Laser alignment of tetrachloroethylene at 20 GW/cm²

Treat tetrachloroethylene (SMILES ClC(Cl)=C(Cl)Cl) as a rigid rotor with polarizabilities 15.22, 13.93 and 8.04 Å³ along its principal axes of inertia a, b and c (B3LYP/def2-SVPD), in a linearly polarized, nonresonant laser. With no angular momentum about the polarization, a state is a function of the polarization's direction n = (x, y, z) in that frame. In GHz, with L = −i n×∇ on the unit sphere, rounded rotational constants, a coupling of 0.3163 per Å³·GW/cm² and an isotropic shift dropped,

H = 1.69 L_x² + 1.37 L_y² + 0.758 L_z² − 45.4x² − 37.3y².

Ignoring nuclear spin, bound the ground level E, the distance δ to the lowest level that is odd under n → −n, and the alignment ⟨x²⟩. All claims are about this model, not about experiment.

Bounds, including derived ones, are rounded outwards (lower ones down, upper ones up). Percentages come from the printed numbers.

Write X = x², Y = y² and Z = z², so that X + Y + Z = 1. Since ‖(iL_x − w·yz)ψ‖² ≥ 0, L_x² ≥ w(Z − Y) − w²YZ for any real w, and cyclically for the other axes. The choices w = (−2.72, 5.06, −2.75) give

1.69 L_x² ≥ −4.5968(Z − Y) − 12.503296YZ,
1.37 L_y² ≥ 6.9322(X − Z) − 35.076932ZX,
0.758 L_z² ≥ −2.0845(Y − X) − 5.732375XY,

so H ≥ U ≈ −36.3833X − 34.7877Y − 11.529Z − 12.5033YZ − 35.0769ZX − 5.7324XY. A quadratic on a triangle is lowest at a corner, or at a stationary point of an edge or of the inside. The corners give −36.3833, −34.7877 and −11.5290, and the stationary points −37.1281 at (0.854, 0, 0.146), −37.1296 at (0.639, 0.361, 0) and −37.1298 at (0.689, 0.277, 0.034). Hence E ≥ −37.130, where the potential alone gives −45.4.

The table shows what each square is worth, with the other w's optimized again. If the w's add to zero, U is the local energy of the exponential of a quadratic form, as in Barta's method. Slack is the distance to the best upper bound below, −36.276618938, relative to the zero-point energy 9.12.

choice | bound | slack
all three free | −37.130 | 9.4%
sum zero: (−2.47, 5.1, −2.63) | −37.175 | 9.9%
without 1.69 L_x² | −37.95 | 18%
without 1.37 L_y² | −42.07 | 64%
without 0.758 L_z² | −38.43 | 24%

From above, |x|⁴ has ⟨x²⟩ = 9/11 and energy 2.128·16/7 − 45.4·9/11 − 37.3/11, so E ≤ −35.672, too high by 6.6% of the zero-point energy. To converge, keep the spherical harmonics of one parity up to degree J (Ritz's upper bound), and among the rest replace the potential by −45.4. That lowers H and leaves only degree J + 2 coupled, while higher degrees lie above 0.758(J + 4)(J + 5) − 45.4.

J (even, odd) | E | odd level | δ | time
0, 1 | [−46, −27] | [−40.6, −32.5] | [−14, 14] | 10 ms
2, 3 | [−37.4, −35.2] | [−36.35, −35.91] | [−1.2, 1.5] | 10 ms
4, 5 | [−36.297, −36.232] | [−36.1698, −36.1610] | [0.062, 0.136] | 10 ms
6, 7 | [−36.27679, −36.27593] | [−36.167641, −36.167561] | [0.10828, 0.10923] | 20 ms
8, 9 | [−36.2766197, −36.2766143] | [−36.16762772, −36.16762737] | [0.108986, 0.108993] | 30 ms
10, 11 | [−36.276618957, −36.276618938] | [−36.167627676, −36.167627672] | [0.108991, 0.108992] | 40 ms

This passes the three squares at J = 4. Without the laser δ would be 2.128, so it is now 0.051 of that. E is concave in the coefficient 45.4 of −x², with slope −⟨x²⟩. It is at least −35.9057 at 44.9 and −36.6508 at 45.9, and at most −36.2766 midway. So (−35.9057 + 36.2766)/0.5 ≤ ⟨x²⟩ ≤ (−36.2766 + 36.6508)/0.5, and the a axis of tetrachloroethylene has 0.7418 ≤ ⟨x²⟩ ≤ 0.7484. The last Ritz state has means (0.745, 0.166, 0.089) for (X, Y, Z), uncertified.

Gaps and ratios use the printed bounds unless stated. Intermediate decimals and uncertified values are each rounded from full precision.